A two-dimensional donor in a 60° sector with a Neumann wall: Temple and Lehmann bounds

In effective atomic units, H = −½∇² − 2/r acts in the 2D continuum region r < 1, 0 < φ < π/3, with ∂ψ/∂r = 0 at r = 1 and ψ = 0 on the flat part of the boundary. Enclose E, the lowest level with the angular factor sin 3φ. Levels are counted within that sector.

Bounds, including intermediate ones, are rounded outwards (lower ones down, upper ones up). Gaps and percentages come from the printed numbers.

If E < ρ ≤ E₂, the second level, then (H − E)(H − ρ) ≥ 0. That gives Temple's E ≥ ⟨H⟩ − variance/(ρ − ⟨H⟩) whenever ⟨H⟩ < ρ. A polynomial with one node whose local energy Hψ/ψ is proved to exceed 28.5 shows that E₂ does too. Rounding down, take ρ = 28.

The angular factor is an eigenfunction of the angular Laplacian with eigenvalue −9. Put r = x and write the radial function as r³ f(x). On 0 < x < 1,
  Hf = [−x f″ − 7f′ − 4f]/(2x).
The measure is x⁷ dx, and f needs f′(1) = −3f(1). The first three basis functions are
  f₁ = 4 − 3x,  Hf₁ = (5/2)/x + 6
  f₂ = 5x − 4x²,  Hf₂ = −(35/2)/x + 22 + 8x
  f₃ = 6x² − 5x³,  Hf₃ = −48 + (111/2)x + 10x²
i, j | ⟨fᵢ, fⱼ⟩ | ⟨fᵢ, Hfⱼ⟩ | ⟨Hfᵢ, Hfⱼ⟩
1, 1 | 7/30 | 167/112 | 1651/168
1, 2 | 211/990 | 997/720 | 1663/168
2, 2 | 13/66 | 1191/880 | 4339/360
1, 3 | 43/220 | 851/660 | 20117/2016
2, 3 | 313/1716 | 289/220 | 218941/15840
3, 3 | 31/182 | 7549/5720 | 22793/1320

Alone, f₁ has ⟨H⟩ = 2505/392 ≈ 6.3903 and variance 1.281. Subtracting 1.281/21.61 ≈ 0.0593 gives E ≥ 6.3310.
The 2×2 secular equation 7336ε² − 263945ε + 1380016 = 0 has roots 6.3487 and 29.631 (rounded up), so E ≤ 6.3487. Lehmann's vector, which maximizes the Temple bound, is near
  f = 5f₁ − 2f₂ = 20 − 25x + 8x²,
  Hf = (95/2)/x − 14 − 16x,
with ⟨H⟩ = 831377/130760 ≈ 6.3580 and variance 0.2436. Subtracting 0.2436/21.64 ≈ 0.0113 gives E ≥ 6.3467.
The 3×3 secular equation ε³ − 100.1664ε² + 2464.008ε − 11860.49 ≈ 0 has roots 6.3477, 28.689 and 65.131 (rounded up), so E ≤ 6.3477. Lehmann's vector is near
  f = 13f₁ + f₂ − 3f₃ = 52 − 34x − 22x² + 15x³,
  Hf = 15/x + 244 − (317/2)x − 30x²,
with ⟨H⟩ ≈ 6.348481 and variance 0.01935. Subtracting 0.01935/21.65 ≈ 0.000894 gives E ≥ 6.347587.

More polynomials close the gap, which is given relative to Δ = E₂ − E ≈ 22.2:
functions | Ritz upper | Temple with Ritz's vector | Lehmann lower | gap/Δ | seconds
1 | 6.391 | 6.331 | 6.331 | 0.0027 | 0.002
2 | 6.3487 | 6.3459 | 6.3469 | 8.1e-5 | 0.002
3 | 6.347678 | 6.347534 | 6.347591 | 3.9e-6 | 0.003
4 | 6.34765304 | 6.34765219 | 6.34765236 | 3.1e-8 | 0.004

At ρ = 28, raising the lower bound from 6.347591 to 6.34765236 closes 71% of the 3-function gap.

Local-energy bounds on the same level as the outer wall moves:
outer wall's r | lower | upper
0.7 | 14.475 | 14.476
0.9 | 8.143 | 8.144
1 | 6.347 | 6.348
1.3 | 3.313 | 3.314